Truncating the repulsion without losing the lower bound

Example 1: boron trifluoride with its F1–B, B–F3 and B–F4 bonds stretched to 1.50 Å, in the valence orbitals of 6-31G

Boron trifluoride (BF₃, SMILES FB(F)F, with its heavy atoms numbered from the left), with its F1–B, B–F3 and B–F4 bonds stretched from 1.30 to 1.50 Å. Its nuclei are fixed at these points, in Å:
F1 0 0 1.5
B 0 0 0
F3 1.299 0 −0.75
F4 −1.299 0 −0.75
We keep 24 electrons in 16 localized RHF/6-31G valence orbitals, freeze 8 core electrons and leave out everything beyond the span of the intrinsic atomic orbitals (built on a minimal ANO-RCC basis). Filled in Hartree–Fock: 1 = sp(F1), 2 = py(F1), 3 = px(F1), 4 = σ(F1–B), 5 = σ(B–F3), 6 = σ(B–F4), 7 = sp(F3), 8 = py(F3), 9 = p(F3), 10 = sp(F4), 11 = py(F4), 12 = p(F4). Empty: 13 = σ*(F1–B), 14 = py(B), 15 = σ*(B–F3), 16 = σ*(B–F4).

H is the Hamiltonian in these orbitals, defined by its integrals rounded to doubles, and E₀ is its lowest singlet energy, in this finite basis and not the continuum. Energies are in millihartree, measured from the Hartree–Fock energy, rounded to −323.02777 hartree. Hartree–Fock means the solution that our iterations reach, which need not be the lowest. Bounds are proved, rounding errors included, and other numbers are only computed. The bounds are rounded outwards, and the windows between them come from the printed numbers. A solve can stop short of its optimum, usually by under 0.1 millihartree, so two solves of the same program can differ slightly.

A lower bound comes from a semidefinite program that writes H minus the bound as a sum of squares, plus terms that vanish at this electron number and spin. The P, Q and G conditions supply the squares O†O in which O is a sum of terms a_p a_q (P), of terms a†_p a†_q (Q), or of terms a†_p a_q and a constant (G). The T2′ condition supplies (C + u)†(C + u) + (C + v)(C + v)†, whose three-body parts cancel. Here C is a sum of cubic terms a†_p a_q a_r, and u and v are sums of single annihilators. We use the doublet part of T2′, in which C has spin ½ and is a sum of terms E_pq a_r, where E_pq = a†_p↑ a_q↑ + a†_p↓ a_q↓. The dual program minimizes the energy over one- and two-electron density matrices that give the vanishing terms a zero mean and no allowed square a negative one. No real state need have these relaxed density matrices.

An upper bound comes from a trial state, for which we try two or more choices of orbitals and starting point, suggested by a rough solve with T2′, and keep the most promising. Apart from the bound, we compute the state's second-order perturbation correction, from a random sample of its terms if there are too many to sum.

A selected-CI trial state of about 400,000 determinants in localized orbitals gives E₀ ≤ −99.59, and second-order perturbation theory would lower its energy by less than 0.01. P, Q and G give E₀ ≥ −113.21, so the window between the bounds is 13.62 wide. Adding T2′ gives E₀ ≥ −100.18, a window of 0.59.

Large calculations often approximate the integrals by a few factors, but simply dropping the rest could move the energy either way. Here is a truncation that can only lower it. As a matrix on the 16·17/2 = 136 pairs of orbitals, (pq|rs) is positive semidefinite, so it is a sum of products L_pq L_rs, with symmetric factors L. Let L̂ = Σ L_pq a†_p a_q, summed over spin. Each factor contributes ½L̂² to H, less a one-electron term that cancels the self-repulsion. We keep every one-electron term. But for all except the first k factors we replace ½L̂² by its tangent ℓL̂ − ½ℓ², which lowers H by the square ½(L̂ − ℓ)². We then bound what is left with P, Q, G and T2′.

With ℓ equal to the trial state's mean of L̂, the loss is, to first order, half the sum of the dropped factors' variances, unless the truncation brings another state down. Any orthogonal mixing of the factors gives the same integrals, so we compare four ways to choose them. For each we show some factors, with their largest elements L_pq in √hartree, and then truncate further and further.

Eigenvectors. Diagonalize the matrix (pq|rs) on ordered pairs, and take the largest eigenvalues first.
factor | largest elements | Σ L_pq² | variance in the trial state
1 | 0.67 at 6,6: σ(B–F4), σ(B–F4); 0.67 at 5,5; 0.67 at 4,4 | 6400 | 17
2 | 0.68 at 1,1: sp(F1), sp(F1); 0.64 at 3,3; 0.63 at 2,2 | 2800 | 250
3 | 0.59 at 7,7: sp(F3), sp(F3); −0.59 at 10,10; 0.55 at 9,9 | 2800 | 250
5 | 0.19 at 11,10: py(F4), sp(F4); 0.19 at 8,7; 0.19 at 2,1 | 410 | 39
18 | 0.11 at 3,3: px(F1), px(F1); −0.10 at 4,4; 0.07 at 4,1 | 96 | 18
23 | 0.09 at 12,6: p(F4), σ(B–F4); 0.09 at 9,5; −0.09 at 4,3 | 93 | 26
27 | 0.09 at 4,3: σ(F1–B), px(F1); 0.09 at 11,11; −0.09 at 8,8 | 92 | 29
Keeping the first k:
k | largest error in an integral | half the dropped variance in Hartree–Fock | in the trial state | E₀ ≥ | loss
104 | 2.5×10⁻⁴ | 0.0018 | 0.0018 | −100.18 | within rounding
66 | 0.024 | 0.36 | 0.35 | −100.53 | 0.35
54 | 0.41 | 4.9 | 4.8 | −104.96 | 4.78
38 | 4.6 | 34 | 33 | −133.57 | 33.39
23 | 35 | 190 | 200 | −305.24 | 205.06
15 | 58 | 290 | 300 | −407.73 | 307.55

Pivoted Cholesky. Each factor removes the largest remaining diagonal element (pq|pq).
factor | largest elements | Σ L_pq² | variance in the trial state
1 | 1.00 at 10,10: sp(F4), sp(F4); 0.83 at 12,12; 0.82 at 11,11 | 3700 | 120
2 | 0.99 at 7,7: sp(F3), sp(F3); 0.81 at 9,9; 0.80 at 8,8 | 3300 | 150
3 | 0.97 at 1,1: sp(F1), sp(F1); 0.80 at 3,3; 0.79 at 2,2 | 3100 | 160
5 | 0.65 at 6,6: σ(B–F4), σ(B–F4); 0.40 at 16,16; 0.28 at 11,11 | 950 | 89
11 | 0.36 at 2,1: py(F1), sp(F1); 0.16 at 4,2; −0.10 at 14,1 | 340 | 30
16 | 0.31 at 3,3: px(F1), px(F1); 0.09 at 4,1; 0.05 at 13,1 | 130 | 17
18 | 0.31 at 11,11: py(F4), py(F4); 0.08 at 10,6; −0.08 at 14,11 | 130 | 22
Keeping the first k:
k | largest error in an integral | half the dropped variance in Hartree–Fock | in the trial state | E₀ ≥ | loss
104 | 0.0013 | under 0.001 | under 0.001 | −100.18 | within rounding
66 | 0.24 | 0.99 | 0.96 | −101.13 | 0.95
54 | 0.71 | 10 | 10 | −110.16 | 9.98
38 | 10 | 100 | 100 | −202.90 | 102.72
23 | 47 | 250 | 260 | −366.07 | 265.89
15 | 99 | 490 | 460 | −581.30 | 481.12

Fluctuations in Hartree–Fock. Mix the factors so that their covariance matrix in Hartree–Fock is diagonal, and take the largest variance first. To break ties, we first add 10⁻⁴ times their overlap matrix Σ L_pq L′_pq.
factor | largest elements | Σ L_pq² | variance in the trial state
1 | 0.24 at 15,5: σ*(B–F3), σ(B–F3); 0.24 at 16,6; −0.24 at 13,4 | 920 | 340
2 | 0.48 at 10,10: sp(F4), sp(F4); −0.48 at 7,7; 0.47 at 12,12 | 2200 | 300
3 | 0.55 at 1,1: sp(F1), sp(F1); 0.55 at 3,3; 0.54 at 2,2 | 2200 | 300
5 | 0.33 at 4,4: σ(F1–B), σ(F1–B); 0.33 at 5,5; 0.33 at 6,6 | 860 | 82
9 | 0.37 at 10,10: sp(F4), sp(F4); −0.37 at 7,7; 0.14 at 11,11 | 460 | 67
18 | 0.16 at 2,2: py(F1), py(F1); 0.14 at 3,3; −0.09 at 9,7 | 170 | 27
21 | 0.15 at 12,12: p(F4), p(F4); 0.15 at 9,9; 0.15 at 3,3 | 130 | 16
Keeping the first k:
k | largest error in an integral | half the dropped variance in Hartree–Fock | in the trial state | E₀ ≥ | loss
104 | 5.1×10⁻⁴ | under 0.001 | under 0.001 | −100.18 | within rounding
66 | 2.4 | under 0.001 | 0.27 | −100.45 | 0.27
54 | 7.2 | under 0.001 | 1.7 | −101.91 | 1.73
38 | 130 | 1.4 | 5.7 | −106.24 | 6.06
23 | 460 | 45 | 58 | −163.17 | 62.99
15 | 470 | 120 | 150 | −271.25 | 171.07

Fluctuations in the trial state. Do the same with their covariance in the trial state.
factor | largest elements | Σ L_pq² | variance in the trial state
1 | 0.24 at 16,6: σ*(B–F4), σ(B–F4); 0.24 at 15,5; −0.24 at 13,4 | 930 | 340
2 | 0.48 at 12,12: p(F4), p(F4); −0.48 at 9,9; 0.48 at 10,10 | 2200 | 300
3 | 0.55 at 3,3: px(F1), px(F1); 0.55 at 1,1; 0.55 at 2,2 | 2200 | 300
5 | 0.33 at 4,4: σ(F1–B), σ(F1–B); 0.33 at 5,5; 0.33 at 6,6 | 820 | 82
8 | 0.46 at 1,1: sp(F1), sp(F1); −0.23 at 7,7; −0.23 at 10,10 | 510 | 67
19 | 0.21 at 8,7: py(F3), sp(F3); −0.21 at 11,10; 0.08 at 8,5 | 230 | 24
28 | 0.11 at 2,1: py(F1), sp(F1); 0.11 at 8,7; 0.11 at 11,10 | 120 | 10
Keeping the first k:
k | largest error in an integral | half the dropped variance in Hartree–Fock | in the trial state | E₀ ≥ | loss
104 | 0.0012 | under 0.001 | under 0.001 | −100.18 | within rounding
66 | 3.8 | 0.020 | 0.051 | −100.23 | 0.05
54 | 12 | 0.16 | 0.54 | −100.73 | 0.55
38 | 320 | 1.9 | 4.3 | −104.63 | 4.45
23 | 450 | 46 | 57 | −160.95 | 60.77
15 | 470 | 120 | 150 | −263.91 | 163.73

The point ℓ can matter too. Any other choice adds ½ Σ (⟨L̂⟩ − ℓ)² to the first-order loss. Keeping 54 eigenvectors:
ℓ for each factor | that addition, in the trial state | E₀ ≥ | loss
its mean in the trial state | 0 | −104.96 | 4.78
its mean in Hartree–Fock | 0.0027 | −104.97 | 4.79
0 | 0.18 | −105.15 | 4.97

Among these tries, the fewest factors that still beat P, Q and G on the whole H are 38 for Hartree–Fock fluctuations, 38 for trial-state fluctuations, 54 for eigenvectors and 54 for Cholesky factors.

Example 2: vinyl fluoride with its C1–C2 bond stretched to 1.50 Å, in the valence orbitals of 6-31G

The definitions and methods carry over from above, with every symbol now referring to this example.

Vinyl fluoride (C₂H₃F, SMILES C=CF, with its heavy atoms numbered from the left), with its C1–C2 bond stretched from 1.31 to 1.50 Å. Its nuclei are fixed at these points, in Å:
C1 0.254 −1.282 0
C2 −0.464 0.035 0
F 0.196 1.204 0
H4 −0.296 −2.203 0
H5 1.328 −1.335 0
H6 −1.534 0.183 0
We keep 18 electrons in 15 localized RHF/6-31G valence orbitals, freeze 6 core electrons and leave out everything beyond the span of the intrinsic atomic orbitals (built on a minimal ANO-RCC basis). Filled in Hartree–Fock: 1 = σ(C1–C2), 2 = πz(C1–C2), 3 = σ(C1–H4), 4 = σ(C1–H5), 5 = σ(C2–F), 6 = σ(C2–H6), 7 = sp(F), 8 = p(F), 9 = pz(F). Empty: 10 = σ*(C1–C2), 11 = πz*(C1–C2), 12 = σ*(C1–H4), 13 = σ*(C1–H5), 14 = σ*(C2–F), 15 = σ*(C2–H6).

Energies are in millihartree, measured from the Hartree–Fock energy, rounded to −176.79092 hartree.

A selected-CI trial state of about 400,000 determinants in localized orbitals gives E₀ ≤ −172.4, and second-order perturbation theory would lower its energy by 0.01. P, Q and G give E₀ ≥ −218.1, so the window between the bounds is 45.7 wide. Adding T2′ gives E₀ ≥ −173.7, a window of 1.3.

Eigenvectors.
factor | largest elements | Σ L_pq² | variance in the trial state
1 | 0.77 at 5,5: σ(C2–F), σ(C2–F); 0.73 at 14,14; 0.72 at 8,8 | 6000 | 47
2 | 0.56 at 7,7: sp(F), sp(F); 0.53 at 8,8; 0.52 at 9,9 | 2500 | 240
3 | 0.48 at 6,6: σ(C2–H6), σ(C2–H6); 0.45 at 15,15; −0.29 at 4,4 | 1400 | 290
5 | 0.27 at 6,6: σ(C2–H6), σ(C2–H6); 0.26 at 15,15; 0.26 at 4,4 | 600 | 160
12 | 0.13 at 12,3: σ*(C1–H4), σ(C1–H4); 0.12 at 15,6; 0.09 at 14,10 | 250 | 140
15 | 0.12 at 10,1: σ*(C1–C2), σ(C1–C2); 0.12 at 15,6; −0.10 at 12,3 | 190 | 120
24 | 0.08 at 14,5: σ*(C2–F), σ(C2–F); 0.08 at 4,4; 0.07 at 13,4 | 75 | 38
Keeping the first k:
k | largest error in an integral | half the dropped variance in Hartree–Fock | in the trial state | E₀ ≥ | loss
101 | 1.8×10⁻⁴ | 0.0020 | 0.0020 | −173.7 | within rounding
68 | 0.012 | 0.19 | 0.19 | −173.9 | 0.2
47 | 1.2 | 5.6 | 5.8 | −179.6 | 5.9
37 | 2.4 | 22 | 23 | −196.9 | 23.2
22 | 20 | 190 | 180 | −361.4 | 187.7
15 | 61 | 260 | 250 | −431.0 | 257.3

Pivoted Cholesky.
factor | largest elements | Σ L_pq² | variance in the trial state
1 | 1.00 at 7,7: sp(F), sp(F); 0.85 at 8,8; 0.84 at 9,9 | 3900 | 130
2 | 0.82 at 3,3: σ(C1–H4), σ(C1–H4); 0.76 at 12,12; 0.47 at 13,13 | 2700 | 99
3 | 0.76 at 6,6: σ(C2–H6), σ(C2–H6); 0.69 at 15,15; 0.35 at 14,14 | 1800 | 130
5 | 0.63 at 5,5: σ(C2–F), σ(C2–F); 0.40 at 14,14; 0.25 at 9,9 | 880 | 100
8 | 0.37 at 9,7: pz(F), sp(F); 0.15 at 9,5; 0.08 at 11,7 | 350 | 23
25 | 0.16 at 10,2: σ*(C1–C2), πz(C1–C2); 0.15 at 11,1; 0.05 at 3,2 | 140 | 100
29 | 0.14 at 14,6: σ*(C2–F), σ(C2–H6); 0.10 at 15,14; 0.09 at 10,6 | 110 | 64
Keeping the first k:
k | largest error in an integral | half the dropped variance in Hartree–Fock | in the trial state | E₀ ≥ | loss
101 | 0.0011 | 0.0045 | 0.0045 | −173.8 | 0.1
68 | 0.057 | 0.38 | 0.38 | −174.1 | 0.4
47 | 1.7 | 12 | 12 | −185.3 | 11.6
37 | 6.5 | 43 | 44 | −217.8 | 44.1
22 | 32 | 370 | 340 | −526.6 | 352.9
15 | 56 | 430 | 400 | −591.2 | 417.5

Fluctuations in Hartree–Fock.
factor | largest elements | Σ L_pq² | variance in the trial state
1 | 0.34 at 10,1: σ*(C1–C2), σ(C1–C2); 0.33 at 11,2; −0.26 at 6,6 | 1100 | 400
2 | 0.39 at 10,10: σ*(C1–C2), σ*(C1–C2); 0.37 at 1,1; −0.35 at 7,7 | 1500 | 360
3 | 0.53 at 8,8: p(F), p(F); 0.53 at 9,9; 0.52 at 5,5 | 1700 | 260
5 | 0.31 at 15,15: σ*(C2–H6), σ*(C2–H6); 0.26 at 6,6; −0.25 at 12,12 | 610 | 190
13 | 0.19 at 9,5: pz(F), σ(C2–F); 0.16 at 9,7; −0.15 at 14,9 | 180 | 57
16 | 0.08 at 11,6: πz*(C1–C2), σ(C2–H6); −0.08 at 10,2; 0.06 at 15,11 | 78 | 42
17 | 0.07 at 11,4: πz*(C1–C2), σ(C1–H5); −0.06 at 11,3; 0.06 at 4,2 | 75 | 34
Keeping the first k:
k | largest error in an integral | half the dropped variance in Hartree–Fock | in the trial state | E₀ ≥ | loss
101 | 0.0013 | under 0.001 | under 0.001 | −173.7 | within rounding
68 | 0.95 | under 0.001 | 0.26 | −174.0 | 0.3
47 | 21 | 0.055 | 4.9 | −178.9 | 5.2
37 | 330 | 1.4 | 8.0 | −182.2 | 8.5
22 | 440 | 33 | 45 | −221.4 | 47.7
15 | 470 | 110 | 130 | −313.3 | 139.6

Fluctuations in the trial state.
factor | largest elements | Σ L_pq² | variance in the trial state
1 | 0.31 at 10,1: σ*(C1–C2), σ(C1–C2); 0.28 at 11,2; −0.26 at 14,5 | 1000 | 410
2 | 0.38 at 10,10: σ*(C1–C2), σ*(C1–C2); 0.35 at 1,1; −0.32 at 7,7 | 1500 | 360
3 | 0.52 at 5,5: σ(C2–F), σ(C2–F); 0.50 at 8,8; 0.50 at 9,9 | 1600 | 260
5 | 0.33 at 15,15: σ*(C2–H6), σ*(C2–H6); 0.28 at 6,6; −0.23 at 12,12 | 730 | 180
9 | 0.15 at 2,1: πz(C1–C2), σ(C1–C2); 0.12 at 11,3; 0.11 at 11,10 | 280 | 100
17 | 0.07 at 11,4: πz*(C1–C2), σ(C1–H5); −0.06 at 9,7; −0.06 at 9,5 | 80 | 34
20 | 0.14 at 8,8: p(F), p(F); −0.13 at 1,1; 0.12 at 11,11 | 110 | 13
Keeping the first k:
k | largest error in an integral | half the dropped variance in Hartree–Fock | in the trial state | E₀ ≥ | loss
101 | 0.0056 | under 0.001 | under 0.001 | −173.7 | within rounding
68 | 1.3 | 0.015 | 0.047 | −173.8 | 0.1
47 | 220 | 0.49 | 1.1 | −174.9 | 1.2
37 | 320 | 2.7 | 6.3 | −180.2 | 6.5
22 | 440 | 34 | 44 | −220.8 | 47.1
15 | 470 | 120 | 130 | −311.9 | 138.2

The point ℓ can matter too. Keeping 47 eigenvectors:
ℓ for each factor | that addition, in the trial state | E₀ ≥ | loss
its mean in the trial state | 0 | −179.6 | 5.9
its mean in Hartree–Fock | 0.027 | −179.6 | 5.9
0 | 0.78 | −180.3 | 6.6

Among these tries, the fewest factors that still beat P, Q and G on the whole H are 37 for eigenvectors, 37 for Cholesky factors, 37 for Hartree–Fock fluctuations and 37 for trial-state fluctuations.

Example 3: 2-azabutadiene, in the valence orbitals of 6-31G

The definitions and methods carry over from above, with every symbol now referring to this example.

2-azabutadiene (C₃H₅N, SMILES C=CN=C, with its heavy atoms numbered from the left). Its nuclei are fixed at these points, in Å:
C1 −0.066 −0.469 −1.494
C2 0.125 0.535 −0.644
N −0.226 0.522 0.684
C4 0.103 −0.377 1.494
H5 0.115 −0.357 −2.547
H6 −0.462 −1.414 −1.162
H7 0.466 1.507 −0.979
H8 −0.28 −0.324 2.503
H9 0.772 −1.208 1.256
We keep 22 electrons in 21 localized RHF/6-31G valence orbitals, freeze 8 core electrons and leave out everything beyond the span of the intrinsic atomic orbitals (built on a minimal ANO-RCC basis). Filled in Hartree–Fock: 1 = σ(C1–C2), 2 = π(C1–C2), 3 = σ(C1–H5), 4 = σ(C1–H6), 5 = σ(C2–N), 6 = σ(C2–H7), 7 = sp(N), 8 = σ(N–C4), 9 = π(N–C4), 10 = σ(C4–H8), 11 = σ(C4–H9). Empty: 12 = σ*(C1–C2), 13 = π*(C1–C2), 14 = σ*(C1–H5), 15 = σ*(C1–H6), 16 = σ*(C2–N), 17 = σ*(C2–H7), 18 = σ*(N–C4), 19 = π*(N–C4), 20 = σ*(C4–H8), 21 = σ*(C4–H9).

Energies are in millihartree, measured from the Hartree–Fock energy, rounded to −170.82860 hartree.

A selected-CI trial state of about 2 million determinants in localized orbitals gives E₀ ≤ −273.5, and second-order perturbation theory would lower its energy by 0.47. P, Q and G give E₀ ≥ −371.4, so the window between the bounds is 97.9 wide. Adding T2′ gives E₀ ≥ −276.8, a window of 3.3.

Eigenvectors.
factor | largest elements | Σ L_pq² | variance in the trial state
1 | 0.71 at 16,16: σ*(C2–N), σ*(C2–N); 0.71 at 5,5; 0.68 at 8,8 | 7100 | 60
2 | 0.44 at 8,8: σ(N–C4), σ(N–C4); 0.44 at 18,18; −0.43 at 3,3 | 2700 | 200
3 | 0.38 at 5,5: σ(C2–N), σ(C2–N); 0.37 at 16,16; −0.33 at 11,11 | 1800 | 320
5 | 0.30 at 3,3: σ(C1–H5), σ(C1–H5); 0.27 at 14,14; −0.21 at 4,4 | 710 | 160
6 | 0.31 at 10,10: σ(C4–H8), σ(C4–H8); −0.29 at 11,11; 0.28 at 20,20 | 650 | 150
18 | 0.13 at 20,10: σ*(C4–H8), σ(C4–H8); −0.13 at 7,7; −0.11 at 21,11 | 220 | 120
24 | 0.08 at 2,2: π(C1–C2), π(C1–C2); 0.08 at 13,13; 0.07 at 8,8 | 96 | 26
Keeping the first k:
k | largest error in an integral | half the dropped variance in Hartree–Fock | in the trial state | E₀ ≥ | loss
145 | 7.2×10⁻⁴ | 0.016 | 0.016 | −276.8 | within rounding
94 | 0.030 | 0.74 | 0.72 | −277.5 | 0.7
63 | 1.7 | 15 | 16 | −292.9 | 16.1
46 | 5.7 | 43 | 47 | −324.3 | 47.5
35 | 12 | 190 | 190 | −468.8 | 192.0
23 | 32 | 390 | 380 | −664.9 | 388.1

Pivoted Cholesky.
factor | largest elements | Σ L_pq² | variance in the trial state
1 | 0.91 at 8,8: σ(N–C4), σ(N–C4); 0.80 at 18,18; 0.62 at 19,19 | 4800 | 130
2 | 0.82 at 1,1: σ(C1–C2), σ(C1–C2); 0.73 at 12,12; 0.53 at 2,2 | 3400 | 150
3 | 0.70 at 10,10: σ(C4–H8), σ(C4–H8); 0.61 at 20,20; 0.28 at 11,11 | 1300 | 120
5 | 0.67 at 6,6: σ(C2–H7), σ(C2–H7); 0.59 at 17,17; 0.22 at 16,16 | 1200 | 120
7 | 0.62 at 4,4: σ(C1–H6), σ(C1–H6); 0.54 at 15,15; −0.11 at 15,4 | 850 | 97
17 | 0.26 at 12,1: σ*(C1–C2), σ(C1–C2); 0.08 at 13,2; 0.05 at 14,14 | 200 | 140
42 | 0.12 at 13,4: π*(C1–C2), σ(C1–H6); 0.11 at 4,2; 0.09 at 15,13 | 86 | 41
Keeping the first k:
k | largest error in an integral | half the dropped variance in Hartree–Fock | in the trial state | E₀ ≥ | loss
145 | 0.0030 | 0.044 | 0.044 | −276.8 | within rounding
94 | 0.084 | 1.6 | 1.6 | −278.4 | 1.6
63 | 3.2 | 41 | 40 | −317.3 | 40.5
46 | 13 | 160 | 160 | −435.8 | 159.0
35 | 20 | 460 | 440 | −726.5 | 449.7

Fluctuations in Hartree–Fock.
factor | largest elements | Σ L_pq² | variance in the trial state
1 | 0.40 at 7,7: sp(N), sp(N); 0.36 at 18,8; 0.36 at 19,9 | 1300 | 450
2 | 0.33 at 12,1: σ*(C1–C2), σ(C1–C2); 0.32 at 13,2; −0.27 at 16,16 | 1200 | 420
3 | 0.39 at 12,12: σ*(C1–C2), σ*(C1–C2); 0.38 at 1,1; 0.30 at 13,13 | 1500 | 350
5 | 0.25 at 15,15: σ*(C1–H6), σ*(C1–H6); 0.23 at 4,4; −0.22 at 15,4 | 520 | 210
6 | 0.25 at 20,20: σ*(C4–H8), σ*(C4–H8); −0.22 at 20,10; 0.22 at 10,10 | 470 | 200
27 | 0.05 at 3,2: σ(C1–H5), π(C1–C2); −0.05 at 4,2; −0.05 at 15,13 | 83 | 32
36 | 0.22 at 6,6: σ(C2–H7), σ(C2–H7); 0.18 at 17,17; −0.15 at 5,5 | 140 | 8.8
Keeping the first k:
k | largest error in an integral | half the dropped variance in Hartree–Fock | in the trial state | E₀ ≥ | loss
145 | 0.016 | under 0.001 | 0.013 | −276.8 | within rounding
94 | 11 | 0.014 | 3.5 | −280.4 | 3.6
63 | 100 | 1.6 | 9.2 | −286.5 | 9.7
46 | 330 | 16 | 26 | −304.2 | 27.4
35 | 390 | 44 | 59 | −338.3 | 61.5
23 | 430 | 190 | 200 | −489.5 | 212.7

Fluctuations in the trial state.
factor | largest elements | Σ L_pq² | variance in the trial state
1 | 0.36 at 7,7: sp(N), sp(N); 0.34 at 18,8; 0.31 at 19,9 | 1100 | 460
2 | 0.32 at 12,1: σ*(C1–C2), σ(C1–C2); −0.30 at 16,16; 0.30 at 13,2 | 1200 | 420
3 | 0.38 at 12,12: σ*(C1–C2), σ*(C1–C2); 0.37 at 1,1; 0.29 at 13,13 | 1400 | 350
5 | 0.24 at 15,15: σ*(C1–H6), σ*(C1–H6); 0.21 at 4,4; −0.21 at 15,4 | 500 | 210
22 | 0.08 at 18,9: σ*(N–C4), π(N–C4); −0.06 at 19,10; 0.06 at 19,8 | 78 | 49
25 | 0.06 at 19,7: π*(N–C4), sp(N); 0.05 at 9,7; −0.05 at 19,5 | 70 | 41
29 | 0.24 at 7,7: sp(N), sp(N); −0.09 at 2,2; −0.08 at 13,13 | 160 | 28
Keeping the first k:
k | largest error in an integral | half the dropped variance in Hartree–Fock | in the trial state | E₀ ≥ | loss
145 | 0.010 | 0.0013 | 0.0037 | −276.8 | within rounding
94 | 1.2 | 0.12 | 0.23 | −277.0 | 0.2
63 | 270 | 3.2 | 6.1 | −283.0 | 6.2
46 | 310 | 17 | 25 | −302.9 | 26.1
35 | 390 | 44 | 58 | −337.2 | 60.4
23 | 430 | 190 | 200 | −488.7 | 211.9

The point ℓ can matter too. Keeping 63 eigenvectors:
ℓ for each factor | that addition, in the trial state | E₀ ≥ | loss
its mean in the trial state | 0 | −292.9 | 16.1
its mean in Hartree–Fock | 0.032 | −292.9 | 16.1
0 | 2.0 | −294.9 | 18.1

Among these tries, the fewest factors that still beat P, Q and G on the whole H are 35 for Hartree–Fock fluctuations, 35 for trial-state fluctuations, 46 for eigenvectors and 63 for Cholesky factors.